Two-dimensional H in a harmonic well, odd in z: a short moment bootstrap, with its complete proof

An electron moves in the xz plane at distance r from a charge 1 fixed at the origin, and at distance ρ from the z axis. A harmonic trap centred on the origin has frequency 0.8 along z and 0 across. E is the lowest level that is odd in z. In atomic units
  H = −∇²/2 + V, with V = 8z²/25 − 1/r.
A large variational calculation gives a computed E, which guides the searches but is not used in the proofs. The task is to bound E from both sides without a basis set, by a proof that can be checked by hand.

The configurations are 0 ≤ ρ ≤ r, and V = −1/r + 8r²/25 − 8ρ²/25. The lowest state is unique and has no nodes beyond those that its symmetry forces, so it is χ times a function of r and ρ², where χ = z. As ∇²χ = 0, ∇²(χf) = χΔf, where Δf = ∇²f + 2∇χ·∇f/χ. Then, off the axis,
  |∇r|² = 1, |∇ρ|² = 1, ∇r·∇ρ = ρ/r, Δr = 3/r, Δρ = 0.

Let ψ be the lowest state, ⟨X⟩ the mean of X with weight |ψ|², and g = ∇ ln(ψ/χ). For any function f, ⟨f(H − E)⟩ = 0, which after integrating by parts reads
  ⟨f|g|²/2 + f(V − E) − Δf/4⟩ = 0.
For any vector field Y, integrating by parts gives
  ⟨Y·g + div Y/2⟩ = 0,
where div includes the weight |χ|², so that div(h∇v) = ∇h·∇v + hΔv. Here Y and ∇f must stay bounded near the charges, have no jumps, and grow at most like a power, so that no boundary term is left. The bootstrap keeps a few of these identities, forgets that they come from a wave function, and allows any probability distribution of the configuration and of g that satisfies them. The bound is the lowest energy of any allowed distribution. An identity that this distribution already satisfies can't improve it alone. One that it violates may not either, if other distributions tie with it. To prove a bound, add the identities with multipliers, so that f and Y become sums, and κ multiplies the virial theorem, ⟨|g|²/2 − V′/2⟩ = 0, where V′ is the derivative of V with respect to a dilation, which multiplies each term by its degree in length. Completing the square in g gives
  ⟨f(V − E) − κV′/2 − Δf/4 + div Y/2 − |Y|²/(2(f + κ))⟩ ≤ 0, provided that f ≥ 0 and f + κ ≥ 0.
So if the function in these brackets is nowhere negative with E₀ in place of E, then (E − E₀)⟨f⟩ ≥ 0, and E ≥ E₀. “Proved” means that this was verified rigorously for all configurations by Bernstein subdivision. Proved bounds are rounded outwards, the window comes from the printed bounds, and its percentage is rounded up. Limits are for ε → 0⁺, and a vanishing probability can still add to a mean that is large there. The distributions are rounded, so they meet even the kept identities only to within about 3% of their terms.

Each round scans a list of 11 simple identities for single additions, taking each f with its matching Y. It also looks for groups, by adding all the identities up to some degree and, if they gain, dropping the least useful in turn. It sets aside additions that gain too little, are numerically doubtful, or would bring more than 6 new identities or 12 in all. Of the rest it keeps the one with the largest estimate of ln(old gap/new gap)/(n + 1), even if another has a better bound. Here n is the number of identities added, and the gap is to the computed E. Any other additions shown are picked afterwards, and only if their bounds are worse and don't nearly tie.

Start with (1) and (2):
  (1) f = 1: ⟨|g|²⟩/2 − ⟨1/r⟩ + 8⟨r²⟩/25 − 8⟨ρ²⟩/25 − E = 0.
  (2) Y = ∇r: ⟨∇r·g⟩ + 3⟨1/r⟩/2 = 0.
With f = 1 and Y = 0.67∇r, E ≥ −0.23 is proved.

Round 1. Some of the candidate identities:
  (3) Y = ρ∇ρ: ⟨ρ∇ρ·g⟩ + 1/2 = 0.
  (4) f = r: ⟨r|g|²⟩/2 − 3⟨1/r⟩/4 − 1 + 8⟨r³⟩/25 − 8⟨rρ²⟩/25 − E⟨r⟩ = 0.
  (5) Y = r∇r: ⟨r∇r·g⟩ + 2 = 0.
  (6) The virial theorem, from ⟨[H, G]⟩ = 0 for the generator G of dilations: ⟨|g|²⟩/2 − ⟨1/r⟩/2 − 8⟨r²⟩/25 + 8⟨ρ²⟩/25 = 0.
  (7) f = ρ²: ⟨ρ²|g|²⟩/2 − 1/2 − ⟨ρ²/r⟩ + 8⟨r²ρ²⟩/25 − 8⟨ρ⁴⟩/25 − E⟨ρ²⟩ = 0.
  (8) Y = ρ²∇r: ⟨ρ²∇r·g⟩ + 5⟨ρ²/r⟩/2 = 0.
  (9) f = r²: ⟨r²|g|²⟩/2 − 2 − ⟨r⟩ + 8⟨r⁴⟩/25 − 8⟨r²ρ²⟩/25 − E⟨r²⟩ = 0.
  (10) Y = r²∇r: ⟨r²∇r·g⟩ + 5⟨r⟩/2 = 0.
Adding identities to those kept so far would give (computed):
  (3), (4) and (5): E ≥ 0.40
  (6): no gain (meaning under about 1% of what is left to gain)
  (7) and (8): E ≥ −0.12
  (9) and (10): no gain
Keep (3), (4) and (5). Leaving one of them out would give, for example (computed):
  (3) and (4) alone: E ≥ −0.15
  (4) and (5) alone: no gain
With none left out, the optimum is near f = 1 and Y = (0.667 + 0.56r)∇r − 0.56ρ∇ρ. To more digits, its bound is 0.404.
One more round was tried, but did not end in a better proved bound. The best bound proved along the way, by Bernstein subdivision, is E ≥ 0.404, with f = 1 and Y = (0.74 + 0.5r)∇r − 0.5ρ∇ρ.

For a short proof, settle for E₀ = 0.4. Try larger and larger scales for the multipliers, rounding them to whole numbers one at a time and optimizing the rest again. The shortest proof found has f = 9 and Y = (6 + 5r)∇r − 5ρ∇ρ. Then
  Δf = 0
  div Y = 18/r + 15
  |Y|² = (6 + 5r)² − 10ρ²(6 + 5r)/r + 25ρ²
  U = f(V − E₀) − Δf/4 + div Y/2 = 3.9 + 2.88r² − 2.88ρ²
No term of f is negative, so it remains to show that 2fU ≥ |Y|². Multiply by D = 25r, which is positive:
  2DU = 195r + 144r³ − 144rρ²
  D|Y|² = 900r + 1500r² − 1500ρ² + 625r³ − 625rρ²
  N = D(2fU − |Y|²) = 855r − 1500r² + 1500ρ² + 671r³ − 671rρ²
Put ρ = rv, with r ≥ 0 and 0 ≤ v ≤ 1. Then
  N = rN₁
  N₁ = 855 − 1500r + 671r² + 1500rv² − 671r²v² = 79(1 − v²)(5 − 4r)²/4 + 355(1 − r)²(1 − v²) + 25/4 + 3395v²/4
In the final forms, every term is a product of squares and of factors that are nonnegative in the allowed ranges, so N ≥ 0 everywhere, and E ≥ 0.4.

For an upper bound, try ψ = χP exp(−S), with S = αr and P a polynomial. With the parameters optimized (computed), a constant polynomial gives 0.655. Add up to three more terms, one at a time, for as long as each closes at least 5% of the gap to the computed E and leaves the working short.
For the first of them, eight candidates are tried. The best, and a few of those that do clearly worse, would give:
  rρ²: 0.654
  r²: 0.576
  r² − ρ²: 0.591
  r³: 0.610
  ρ⁴: 0.654
Keep r².
The other seven are tried for the next term, and are listed in the same way:
  ρ⁴: 0.541
  r³: 0.574
  rρ²: 0.549
  r² − ρ²: 0.562
  r⁴: 0.575
Keep ρ⁴.
The other six are tried for the next term, and are listed in the same way:
  r² − ρ²: 0.541
  r³: 0.536
  rρ²: 0.541
  r⁴: 0.537
  r: 0.539
Keep r³.

Take S = 7r/3 and P = 3 + 9r² + 2ρ⁴ − 2r³. By the variational principle E ≤ ⟨WP² + |∇P|²/2⟩/⟨P²⟩, where ⟨X⟩ is now the mean of X with weight |χ|² exp(−2S). Here
  W = V + ΔS/2 − |∇S|²/2 = 5/(2r) − 49/18 + 8r²/25 − 8ρ²/25
  P² = 9 + 54r² − 12r³ + 81r⁴ + 12ρ⁴ − 36r⁵ + 4r⁶ + 36r²ρ⁴ − 8r³ρ⁴ + 4ρ⁸
  |∇P|²/2 = 162r² − 108r³ + 18r⁴ + 144ρ⁴ − 48rρ⁴ + 32ρ⁶
Averaged over directions with weight |χ|², ρ² → r²/4, ρ⁴ → r⁴/8, ρ⁶ → 5r⁶/64, ρ⁸ → 7r⁸/128 and ρ¹⁰ → 21r¹⁰/512. The radial integral has the weight r³, with r from 0 to ∞. Every integrand is then a polynomial times an exponential, and ∫rⁿ exp(−kr) = n!/kⁿ⁺¹.
With the exact means, ⟨P²⟩ ≈ 124.9 and ⟨WP² + |∇P|²/2⟩ ≈ 66.99, which proves E ≤ 0.537.

Together, 0.4 ≤ E ≤ 0.537, a window of 0.137. The continuum for this symmetry starts at 1.2, so the state is bound, and the window is at most 21% of its binding energy.